The anatomy of a DQG certificate for the 4-pyridyl radical (C₅H₄N), (11e, 11o)

The model geometry is planar C2v, with these bond lengths in Å: C1–C2, C1–C5 1.37; C2–C3, C4–C5 1.40; C3–N, C4–N 1.31; C2–H1, C5–H4 1.08; C3–H2, C4–H3 1.08. Angles: C5–C1–C2 122°, C3–C2–C1 117°, H1–C2–C1 123°, H2–C3–C2 121°. H is the Coulomb Hamiltonian of 11 electrons in the 11 natural orbitals of a ²A₁ CASSCF/def2-SVP solution, with 15 inner orbitals (9 a₁, 6 b₂) kept full. This finite model is defined by its integrals in double precision, and its lower bounds say nothing about the continuum.

Orbitals (C2v labels; main atomic weights):
1 (a₁): σ(C–N); N 2p 44%, C3/C4 2p 31%
2 (b₂): σ(C–N); N 2p 54%, C3/C4 2p 34%
3 (b₁): π(C–C, C–N); C1/C2/C5 2p 41%, C3/C4 2p 35%
4 (a₂): π(C2–C3, C4–C5); C2/C5 2p 50%, C3/C4 2p 49%
5 (b₁): π(C–C, C–N); C1 2p 34%, N 2p 32%, C2/C5 2p 24%
6 (a₁): on C1; C1 2p 75%, C1 2s 17%
7 (b₁): π*(C–C, C–N); C1 2p 37%, C2/C3/C4/C5 2p 36%
8 (a₂): π*(C2–C3, C4–C5); C3/C4 2p 50%, C2/C5 2p 49%
9 (b₁): π*(C–C, C–N); C3/C4 2p 35%, C2/C5 2p 30%, N 2p 18%
10 (a₁): σ*(C–N); C3/C4 2p 31%, N 2s 30%, C3/C4 2s 19%
11 (b₂): σ*(C–N); N 2p 40%, C3/C4 2p 32%

The determinant Φ with occupations |22222100000⟩ and unpaired spins up lies at −245.8529 hartree. E is H's lowest doublet eigenvalue, in millihartree (mEh) from there, and −E will be called the correlation energy. Which spin and symmetry blocks of the D, Q and G conditions carry the lower bound, and which squares hold its slack?

Energy bounds are rounded outwards (lower ones down, upper ones up). The gaps and percentages that follow come from the printed numbers, except the channels' shares in Φ and Ψ, which are rounded to add up to 100%.

⟨H⟩ is linear in the one- and two-electron density matrices (the moments), so its minimum under conditions that every state obeys is a lower bound, here certified in interval arithmetic. The minimizing moments are called the optimum. With annihilators a, occupations n = a†a and their total N, ⟨B†B⟩ ≥ 0 for any linear combination B of monomials aa (D), a†a† (Q) or a†a (G). For aaa (T1) or a†aa (T2), the three-electron terms cancel in ⟨B†B + BB†⟩ ≥ 0. T2′ is ⟨B†B + CC†⟩ ≥ 0, where C is of type a†aa and B adds single annihilators to it. The moments are averaged over the doublet (Φ's and Ψ's below, too), and obey the sum rules ⟨S²⟩ = 3/4 and ⟨X(N − 11)⟩ = 0 for X = 1 or a†a. So the 11 electrons form 35/2 singlet and 75/2 triplet pairs, as do the 11 holes. The singlet operators are P(p,q) = (a_p↑a_q↓ + a_q↑a_p↓)/√2, P(p,p) = a_p↑a_p↓ and C(p,q) = (a†_p↑a_q↑ + a†_p↓a_q↓)/√2, and the triplets are represented by R(p,q) = a_p↑a_q↑ and M(p,q) = a†_p↑a_q↓. Each condition thus splits into a singlet and a triplet channel, which are matrices with a row for each operator.

Full CI (26,176 ²A₁ functions) gives a state Ψ with the leading weights |22222100000⟩ 0.869, |22211111000⟩ 0.026, |22202102000⟩ 0.022, |22220120000⟩ 0.015, |22121110100⟩ 0.010, |22112101100⟩ 0.0098 and occupations 1.983, 1.980, 1.960, 1.907, 1.906, 1.000, 0.095, 0.094, 0.037, 0.020, 0.017. Ψ proves E ≤ −141.481 and is numerically exact, so a lower bound's gap to that is its own slack. DQG gives E ≥ −173.9 in 0.6 s, a gap of 32.419 mEh, or 23% of the correlation energy.

The multipliers found write H − L = Σ w B†B, with L the bound and w ≥ 0 in mEh, up to the sum rules and the spin average. So in Φ the squares add up to −L = 173.9 mEh. These are the largest, with the leading terms of each normalized B (all such details are uncertified).
block | terms of B that annihilate Φ | its other terms | w | ⟨B†B⟩ in Φ | product
G singlet A₁ | 0.48 C(1,10) + 0.47 C(2,11) + 0.22 C(10,10) + … | −0.27 C(6,6) + 0.21 C(1,1) + 0.19 C(2,2) − 0.14 C(4,4) − 0.08 C(7,5) + … | 1942 | 0.026 | 50.5
G singlet B₂ | 0.56 C(2,10) + 0.42 C(1,11) − 0.34 C(10,11) + … | −0.08 C(7,4) + 0.07 C(8,5) + 0.05 C(8,3) + 0.04 C(9,4) + 0.04 C(10,2) + … | 1260 | 0.017 | 21.4
G singlet A₁ | 0.48 C(2,11) + 0.43 C(1,10) + 0.25 C(4,8) + … | 0.37 C(6,6) − 0.19 C(2,2) − 0.16 C(1,1) + 0.14 C(5,5) + 0.07 C(8,4) + … | 996 | 0.017 | 16.9
G triplet A₁ | 0.57 M(5,7) + 0.48 M(5,9) − 0.46 M(3,9) + … | −0.13 M(7,5) + 0.12 M(8,4) − 0.11 M(6,6) + 0.06 M(9,3) + 0.06 M(7,3) + … | 311 | 0.045 | 14.0
That is 59% of the sum.

In Ψ they add up to the gap, and the bound would be exact if every B annihilated Ψ. These are the largest there.
block | terms of B that annihilate Φ | its other terms | w | ⟨B†B⟩ in Ψ | product
G singlet B₂ | 0.56 C(2,10) + 0.42 C(1,11) − 0.34 C(10,11) + … | −0.08 C(7,4) + 0.07 C(8,5) + 0.05 C(8,3) + 0.04 C(9,4) + 0.04 C(10,2) + … | 1260 | 0.0014 | 1.76
G singlet A₁ | 0.48 C(1,10) + 0.47 C(2,11) + 0.22 C(10,10) + … | −0.27 C(6,6) + 0.21 C(1,1) + 0.19 C(2,2) − 0.14 C(4,4) − 0.08 C(7,5) + … | 1942 | 0.00077 | 1.50
D triplet A₁ | 0.66 R(4,8) − 0.52 R(5,7) + 0.47 R(3,9) + … | none above 0.01 | 235 | 0.0052 | 1.22
G singlet A₁ | 0.48 C(2,11) + 0.43 C(1,10) + 0.25 C(4,8) + … | 0.37 C(6,6) − 0.19 C(2,2) − 0.16 C(1,1) + 0.14 C(5,5) + 0.07 C(8,4) + … | 996 | 0.0012 | 1.20
That is 18% of the sum.

Each channel's share of those two sums, over all its squares before rounding, and the bound without it:
channel | rows | in Φ | in Ψ | E ≥ without it | factor on the gap
D singlet | 66 | 9% | 10% | −181.1 | ×1.22
D triplet | 55 | < 1% | 9% | −175.9 | ×1.06
Q singlet | 66 | 8% | 7% | −180.4 | ×1.20
Q triplet | 55 | < 1% | 2% | −174.0 | ×1.00
G singlet | 121 | 63% | 47% | −2562 | ×74.7
G triplet | 121 | 20% | 25% | −202.8 | ×1.89

Without the G singlet, the optimum violates G, for example on orbitals 1 [σ(C–N)] and 6 [on C1]. For B = a†₁↑a₆↑, B†B = (1−n₁↑)n₆↑ = n₆↑ − n₁↑n₆↑ has the mean 0.004 in Ψ, but −0.169 in that optimum.

Without the G triplet, the optimum violates G, for example on orbitals 4 [π(C2–C3, C4–C5)] and 7 [π*(C–C, C–N)]. Take B₁ = a†₇↑a₇↓ and B₂ = a†₄↑a₄↓.
rounded mean of | Ψ | optimum
B₁†B₁ = (1−n₇↑)n₇↓ = n₇↓ − n₇↑n₇↓ | 0.027 | 0.015
B₂†B₂ = (1−n₄↑)n₄↓ = n₄↓ − n₄↑n₄↓ | 0.020 | 0.013
B₁†B₂ = a†₇↓a₇↑a†₄↑a₄↓ = a†₄↑a†₇↓a₇↑a₄↓ | −0.013 | −0.024
In the last column the cross term's size exceeds the Cauchy–Schwarz limit √(0.015×0.013) = 0.014. For B = B₁ + B₂, ⟨B†B⟩ = 0.015 + 0.013 − 2×0.024 = −0.020, against 0.021 in Ψ.

Without the D singlet, the optimum violates D, for example on orbitals 6 [on C1] and 7 [π*(C–C, C–N)]. Take B₁ = a₇↓a₇↑ and B₂ = a₆↓a₆↑.
rounded mean of | Ψ | optimum
B₁†B₁ = n₇↑n₇↓ | 0.021 | 0.032
B₂†B₂ = n₆↑n₆↓ | 0.000 | 0.008
B₁†B₂ = a†₇↑a†₇↓a₆↓a₆↑ | 0.000 | −0.036
In the last column the cross term's size exceeds the Cauchy–Schwarz limit √(0.032×0.008) = 0.016. For B = B₁ + B₂, ⟨B†B⟩ = 0.032 + 0.008 − 2×0.036 = −0.032, against 0.021 in Ψ.

Without the Q singlet, the optimum violates Q, for example on orbitals 4 [π(C2–C3, C4–C5)] and 6 [on C1]. Take B₁ = a†₄↑a†₄↓ and B₂ = a†₆↑a†₆↓.
rounded mean of | Ψ | optimum
B₁†B₁ = (1−n₄↑)(1−n₄↓) = 1 − n₄↑ − n₄↓ + n₄↑n₄↓ | 0.026 | 0.017
B₂†B₂ = (1−n₆↑)(1−n₆↓) = 1 − n₆↑ − n₆↓ + n₆↑n₆↓ | 0.000 | −0.014
B₁†B₂ = a₄↓a₄↑a†₆↑a†₆↓ = a†₆↑a†₆↓a₄↓a₄↑ | 0.000 | 0.057
The last column's −0.014 for B₂ is already impossible, and the cross term makes it worse. For B = B₁ − B₂, ⟨B†B⟩ = 0.017 − 0.014 − 2×0.057 = −0.111, against 0.026 in Ψ.

Without the D triplet, the optimum violates D, for example on orbitals 2 [σ(C–N)] and 11 [σ*(C–N)]. For B = a₁₁↑a₂↑, B†B = n₂↑n₁₁↑ has the mean 0.0016 in Ψ, but −0.0010 in that optimum.

Dropping a single symmetry block of G gives these lower bounds, and factors on the gap.
symmetry | rows | singlet | triplet
A₁ | 33 | −1499 (×41.9) | −200.8 (×1.83)
A₂ | 28 | −177.2 (×1.10) | −173.9 (×1.00)
B₁ | 32 | −179.5 (×1.17) | −174.0 (×1.00)
B₂ | 28 | −384 (×7.48) | −178.1 (×1.13)

Adding three-index channels to DQG, one at a time:
added | rows | E ≥ | gap closed | seconds
T1 doublet | 440 | −155.13 | 58% | 1.6
T1 quartet | 165 | −169.3 | 14% | 0.7
T2′ doublet | 1342 | −143.127 | 95% | 14
T2′ quartet | 605 | −158.65 | 47% | 2.1
all four | 2552 | −143.126 | 95% | 19